The order of the low levels of LiHe₂⁵⁺ (equilateral triangle, R = 1 bohr)

Two electrons move in the continuum around fixed nuclei: Li, He(1) and He(2) form an equilateral triangle of side R, where R = 1. In atomic units Ĥ = h₁ + h₂ + 1/r₁₂, with h = −∇²/2 − 3/r_Li − 2/r_He(1) − 2/r_He(2). Energies omit the nuclear repulsion, 4/1 + 2·6/1 = 16. The point group is C2v, with Li at (0, 0, 0.49), He(1) at (0, 0.50, −0.37) and He(2) at (0, −0.50, −0.37). Levels are numbered 1¹A₁, 2¹A₁, … in each sector. How much of their order can be proved?

Bounds are rounded outwards (lower ones down, upper ones up). Gaps come from the printed numbers.

The states of h below −1.23 are counted by the eigenvalues above 1 of its Birman–Schwinger kernel. Expanding that in 1950 Sturmians, with a bound on the rest, shows that eigenvalue number 30 is at most 0.957, so there are only 29: 12×a₁ + 7×b₂ + 7×b₁ + 3×a₂. Gaussian orbitals |i⟩ approximate those, and 4×a₁ + 2×b₂ + 2×b₁ + a₂ more allow for correlation. Bounds on their residuals prove h ≥ Σ eᵢ|i⟩⟨i| − 1.23(1 − P), where P projects on all 38. These are the main ones used below, with their radius about the centre of charge, their mean inverse distance from each kind of centre (which shows where they sit) and their e:

orbital | √⟨r²⟩ | ⟨1/r_Li⟩ | ⟨1/r_He(1)⟩ | e
1a₁ | 0.659 | 2.59 | 1.29 | −8.902
2a₁ | 0.859 | 1.72 | 1.53 | −6.275
1b₂ | 0.957 | 1.02 | 1.61 | −5.446
1b₁ | 1.14 | 1.03 | 0.94 | −4.249
3a₁ | 1.6 | 0.92 | 0.72 | −3.461
2b₂ | 1.5 | 0.91 | 0.86 | −2.992
4a₁ | 1.6 | 0.81 | 0.84 | −2.927

Without repulsion a configuration has its bare energy, the sum of its e. A state with an electron outside P is only known to lie above −8.902 − 1.23 = −10.132, a ceiling on every bound from these orbitals. Bazley's projection restores part of the repulsion: by Cauchy–Schwarz, 1/r₁₂ is at least the operator that is (Q r₁₂ Q)⁻¹ on a set Q of configurations and 0 elsewhere, so that replacement lowers every level. Here Q holds all 1444 products, and the true Ĥ in the same space gives upper bounds (36 s). Each gap is relative to the level's distance below the one-electron ion at −8.899.

level | leading configuration (uncertified) | its bare energy | lower | upper | gap
1¹A₁ | (1a₁)² 97% | −8.902 − 8.902 = −17.804 | −16.328 | −16.236 | 1.3%
1³A₁ | 1a₁ 2a₁ over 99% | −8.902 − 6.275 = −15.177 | −14.244 | −14.223 | 0.39%
2¹A₁ | 1a₁ 2a₁ 96% | −8.902 − 6.275 = −15.177 | −13.745 | −13.615 | 2.8%
1³B₂ | 1a₁ 1b₂ over 99% | −8.902 − 5.446 = −14.348 | −13.443 | −13.421 | 0.49%
1¹B₂ | 1a₁ 1b₂ 97% | −8.902 − 5.446 = −14.348 | −13.223 | −13.163 | 1.4%
1³B₁ | 1a₁ 1b₁ 98% | −8.902 − 4.249 = −13.151 | −12.292 | −12.273 | 0.56%
1¹B₁ | 1a₁ 1b₁ 96% | −8.902 − 4.249 = −13.151 | −12.157 | −12.108 | 1.5%
2³A₁ | 1a₁ 3a₁ 98% | −8.902 − 3.461 = −12.363 | −11.668 | −11.653 | 0.54%
3¹A₁ | 1a₁ 3a₁ 93% | −8.902 − 3.461 = −12.363 | −11.580 | −11.539 | 1.6%
4¹A₁ | (2a₁)² 81% | −6.275 − 6.275 = −12.550 | −11.482 | −11.422 | 2.4%
3³A₁ | 1a₁ 4a₁ 94% | −8.902 − 2.927 = −11.829 | −11.178 | −11.153 | 1.1%
2³B₂ | 1a₁ 2b₂ 96% | −8.902 − 2.992 = −11.894 | −11.162 | −11.126 | 1.6%
2¹B₂ | 1a₁ 2b₂ 87% | −8.902 − 2.992 = −11.894 | −11.160 | −11.117 | 1.9%
5¹A₁ | 1a₁ 4a₁ 77% | −8.902 − 2.927 = −11.829 | −11.105 | −11.038 | 3.1%

The same calculation puts every other level at −10.886 or above, so exactly 8·1 + 6·3 = 26 states lie lower, counting each level's spin and spatial degeneracy. The proved order is 1¹A₁ < 1³A₁ < 2¹A₁ < 1³B₂ < 1¹B₂ < 1³B₁ < 1¹B₁ < 2³A₁ < 3¹A₁ < 4¹A₁ < {3³A₁, 2³B₂, 2¹B₂} < 5¹A₁, with overlapping enclosures in braces. Repulsion puts 3¹A₁ below 4¹A₁, although 1a₁ 3a₁ starts 0.187 above (2a₁)².

Separate Temple–Lehmann bounds with correlated Gaussians narrow 1¹A₁ to [−16.2427395, −16.2427110], 1³A₁ to [−14.2248203, −14.2247764], 2¹A₁ to [−13.62708, −13.62680] and 1³B₂ to [−13.4231990, −13.4231144].

Where one configuration makes up at least half of both a triplet and a singlet of the same symmetry, the best of these enclosures test Hund's rule. The means are those of the pure configuration in each spin:

configuration | levels | ⟨r₁₂⟩ | ⟨1/r₁₂⟩ | singlet − triplet | lower level
1a₁ 2a₁ | 1³A₁, 2¹A₁ | 1.18, 0.857 | 0.966, 1.63 | [0.5976964, 0.5980203] | triplet
1a₁ 1b₂ | 1³B₂, 1¹B₂ | 1.21, 1.02 | 0.940, 1.27 | [0.2001144, 0.2601990] | triplet
1a₁ 1b₁ | 1³B₁, 1¹B₁ | 1.29, 1.14 | 0.905, 1.12 | [0.116, 0.184] | triplet
1a₁ 3a₁ | 2³A₁, 3¹A₁ | 1.59, 1.54 | 0.737, 0.896 | [0.073, 0.129] | triplet
1a₁ 4a₁ | 3³A₁, 5¹A₁ | 1.69, 1.67 | 0.712, 0.801 | [0.048, 0.140] | triplet
1a₁ 2b₂ | 2³B₂, 2¹B₂ | 1.47, 1.44 | 0.805, 0.895 | [−0.034, 0.045] | undecided